Stability against breakup of charges (−2, −1, +2, +1) of masses (10, 3, 1, 1)

Four point charges move in continuous three-dimensional space, with H = Σ pᵢ²/2mᵢ + Σᵢ<ⱼ qᵢqⱼ/rᵢⱼ and ħ = 1. Particles 1 to 4 have charges −2, −1, +2, +1 and masses 10, 3, 1, 1. E is the bottom of the spectrum, at zero total momentum. Labels such as 13 name groups of particles. Is there a bound state, and by how much?

All bounds are rounded outwards (lower ones down, upper ones up). Percentages come from the printed numbers and, except the first trial function's, are rounded down.

By the HVZ theorem the continuum starts at the lowest breakup into two fragments. A trial energy proves binding only against lower bounds on those. A fragment with no attraction counts as 0, and a pair with attraction −g/r and ν = 1/mᵢ + 1/mⱼ has −g²/(2ν). Triples are bounded below by a verified local energy (Barta) or by their pairs. Upper bounds come from Gaussians or from their own breakups. Rounded outwards:
13: g = 4, ν = 1.1, energy [−7.272728, −7.272727]
14: g = 2, ν = 1.1, energy [−1.818182, −1.818181]
23: g = 2, ν = 4/3, energy −1.5
24: g = 1, ν = 4/3, energy −0.375
123: [−7.283360, −7.272727], not shown to be below its pair 13
124: [−1.821220, −1.818181], not shown to be below its pair 14
134: [−7.283920, −7.272727], not shown to be below its pair 13
234: [−1.502800, −1.500000], not shown to be below its pair 23

The breakups are:
fragments | their charges | energy
13 + 24 | 0, 0 | [−7.647728, −7.647727]
134 + 2 | +1, −1 | [−7.283920, −7.272727]
123 + 4 | −1, +1 | [−7.283360, −7.272727]
14 + 23 | −1, +1 | [−3.318182, −3.318181]
124 + 3 | −2, +2 | [−1.821220, −1.818181]
234 + 1 | +2, −2 | [−1.502800, −1.500000]
12 + 34 | −3, +3 | 0
The lowest is 13 + 24.

A first trial function is exp(−Σ aᵢⱼrᵢⱼ²), with a₁₃ = 3.7, a₁₄ = 0.0063, a₂₃ = 0.0043, a₂₄ = 0.16 and the rest zero. Its kinetic energy is (3/2)Σaν ≈ (3/2)(3.7 × 1.1 + 0.0063 × 1.1 + 0.0043 × 4/3 + 0.16 × 4/3) ≈ 6.44. Each ⟨1/r⟩ is √(8/(πΩ)), where Ω is the pair's resistance in a network of conductances aᵢⱼ: Ω₁₂ = 96.56, Ω₁₃ = 0.2701, Ω₁₄ = 95.40, Ω₂₃ = 96.61, Ω₂₄ = 6.152, Ω₃₄ = 95.45. The potential energy is 2 × 0.1624 − 4 × 3.070 − 2 × 0.1634 − 2 × 0.1624 − 0.6434 + 2 × 0.1633 ≈ −12.92. The total, about −6.48, is 15% short of −7.647728.

Sums of such Gaussians, with every aᵢⱼ locally optimized as a random search adds terms, under a growing cap on their widths, give in ball arithmetic the upper bounds U. Margins are relative, and rounded down.
Gaussians | U | margin below −7.647728 | seconds
1 | −6.4902 | −15.2% | 0.08
3 | −7.5460 | −1.34% | 0.3
8 | −7.6336 | −0.185% | 0.7
20 | −7.646963 | −0.0101% | 1.4
60 | −7.647526 | −0.00265% | 2.8
200 | −7.647684 | −5.76×10⁻⁴% | 12

The best U stays 4.3×10⁻⁵ above the fragments' upper bound, with ⟨r₃₄⟩ = 95 in the last trial state. So no binding is found, though these bounds don't exclude it. A separate splitting of H into triples gives E ≥ −7.775, so the binding energy is at most 0.128.